Delsarte–Yudin and Cohn–Woo three-point bounds for 22 particles on the sphere S⁷ with the Riesz repulsion 1/r⁴

N = 22 classical particles lie on the unit sphere in ℝ⁸, and r is the chord between two. The energy E sums 1/r⁴ over all 231 pairs, and E₀ is its minimum.

Bounds are rounded outwards (lower ones down, upper ones up). The percentages that pairs and triples leave or close come from the printed bounds.

With t = x·y = 1 − r²/2, a pair has f(t) = 1/(2 − 2t)². The zonal polynomials of S⁷ are P₁ = t, P₂ = (8t² − 1)/7, P₃ = (10t³ − 3t)/7, P₄ = (40t⁴ − 20t² + 1)/21, … By the addition theorem, each structure factor S_k = 1 + (1/11) Σ_pairs P_k(t) is a sum of squares. For h = Σ c_k P_k,
E = 242 c₀ − 11 h(1) + Σ_pairs (f − h) + 11 Σ_(k≥1) c_k S_k,
so E₀ ≥ 242 c₀ − 11 h(1) if h ≤ f and c₁, c₂, … ≥ 0.

Where should h touch f? The uniform moments are ⟨t^j⟩ = 0, 1/8, 0, 3/80, … If S₁ to S_m vanished, a particle's 21 partners would have Σ t^j = 22⟨t^j⟩ − 1 = −1, 7/4, −1, −7/40, … up to j = m. Rule m, the Gauss or Radau quadrature for these sums, puts w partners at each root t of a polynomial. As f's derivatives are nonnegative, its Hermite interpolant there is an h ≤ f. Each has c_k ≥ 0, and proves E₀ ≥ 11 Σ w f. The last column is the rule's own 1 + Σ w P_(m+1)(t), which no real configuration can make negative. All entries are calculated from the unrounded t and w.
m | polynomial | t (w) | f(t) | lower bound | S_(m+1)
1 | 21t + 1 | −1/21 (21) | 0.2278 | 52.61 | −1.9
2 | (t + 1)(80t − 3) | −1 (1.72), 0.038 (19.28) | 0.06250, 0.2699 | 58.40 | −1.0
3 | 52t² + 28t − 3 | −0.630 (4.05), 0.092 (16.95) | 0.09409, 0.3029 | 60.67 | 1.6
At m = 4, the rule has a root outside (−1, 1). Rule 3 has S₅ = 1.6, S₆ = 0.57, S₇ = 0.83, S₈ = 1.2, S₉ = 1.1, and nothing negative up to k = 16, so by duality those degrees add nothing.

For an explicit h of degree 3, round the nodes to −0.6, −0.6, 0.1, 0.1 (doubled where h is tangent). Calculated unrounded and shown to 4 decimals, f's divided differences are
order 0: 0.0977, 0.0977, 0.3086, 0.3086
order 1: 0.1221, 0.3014, 0.6859
order 2: 0.2562, 0.5492
order 3: 0.4186
h = 0.0977 + 0.1221(t + 0.6) + 0.2562(t + 0.6)² + 0.4186(t + 0.6)²(t − 0.1)
= 0.2481 + 0.53t + 0.7167t² + 0.4186t³
= 0.3376 + 0.6556 P₁ + 0.6271 P₂ + 0.293 P₃.
Here f − h = (t + 0.6)²(t − 0.1)² f⁽⁴⁾(ξ)/24 ≥ 0, h(1) = 1.9133 and E₀ ≥ 60.6.

Could real particles follow rule 3? Call its shells A, B. The polynomials ℓ_a = Σ ℓ_ak P_k that are 1 on shell a and 0 on the others are 0.1269 − 1.3858 P₁, 0.8731 + 1.3858 P₁. Sums of their products would be uniform averages, so a pair in shell c, at t, would carry 22 Σ ℓ_ak ℓ_bk P_k(t)/n_k − ℓ_a(1)δ_bc − ℓ_b(1)δ_ac triangles with the other sides a and b, where n_k = 1, 8 counts harmonics. The table uses the unrounded t and ℓ.
ab on c | Gram determinant | count
AA on A | −0.691 | −0.455
AB on A | 0.27 | 3.506
BB on A | 0.576 | 13.443
AA on B | 0.27 | 0.838
AB on B | 0.576 | 3.213
BB on B | 0.976 | 12.737
The count is negative for AA on A. About one particle, each of its B partners would see others at azimuthal cosines −0.644 (×3.213), 0.084 (×12.737), so (from the unrounded values) their structure factors on S⁶ would start 0, 0, 0.23, 1.54, 1.58, 0.52.

For three distinct particles x, y, z let u = x·y, v = x·z, p = y·z − uv and q = (1 − u²)(1 − v²). The zonal polynomials of the azimuths about x become Q₀ = 1, Q₁ = p, Q₂ = (7p² − q)/6, Q₃ = (3p³ − pq)/2, Q₄ = (33p⁴ − 18p²q + q²)/16, Q₅ = (143p⁵ − 110p³q + 15pq²)/48, … Averaged over triples, M_k[i, j] = 20⟨u^i v^j Q_k⟩ + ⟨u^(i+j) (1 − u²)^k⟩ is positive semidefinite, by the same addition theorem, and the Gram determinant requires q ≥ p². A semidefinite program adds this up to total degree D, and interval arithmetic verifies its bound.
D | moments | nearest shells t (w) with w > 0.06, uncertified | lower bound | seconds
6 | 22 | −1 (0.2), −0.6 (3.8), 0.003 (5.1), 0.12 (11.9) | 60.903 | 0.3
8 | 40 | −0.68 (2.9), −0.26 (2.7), 0.1 (14.9), 0.34 (0.5) | 61.494 | 0.7
10 | 66 | −0.77 (0.6), −0.61 (3), −0.05 (6.3), 0.14 (10.2), 0.27 (0.9) | 61.549 | 0.4
12 | 101 | −0.64 (3.6), −3×10⁻⁵ (10.5), 0.19 (6.9) | 61.556 | 3.6
14 | 146 | −0.64 (3.6), 0 (10.5), 0.19 (6.9) | no gain | 4.0
16 | 203 | −0.64 (3.6), 0 (10.5), 0.19 (6.9) | no gain | 14

The best of 1000 numerical descents has, numerically, 4 kinds of site (8 + 6 + 4 + 4), with t from −0.779 to 0.251. Its verified energy gives 61.556 ≤ E₀ ≤ 61.815. Random positions average 115.50, so the correlation energy (the amount that the upper bound saves) is 53.69. Pairs alone leave 2.1% of the correlation energy. Triples close 20.3% of that at D = 6, 72.0% at D = 8, 76.8% at D = 10, 77.4% at D = 12, 77.4% at D = 14 and 77.4% at D = 16, leaving 0.48%.

At D = 8 the gain over pairs (uncertified) falls to 48% without M₀, 27% without M₁ and 68% without M₂. It stays above 95% without any one of q ≥ p², M₃ and M₄. At D = 14, S₁ to S₅ are 0, 0.0031, 0.10, 1.6, 1.4 in the relaxed optimum (where 0 means under 10⁻⁴) and 3.7×10⁻⁵, 0.0085, 0.13, 1.6, 1.3 in the trial. On the trial, the certificate's slack comes from penalized triangles (62%), M₂ (18%), pairs off the contacts (9%), M₀ (6%) and smaller terms (5%). No pair's slack can exceed the gap, so interval bounds on it show that a ground state has every r in [0.59, 0.79] or [0.9, 2].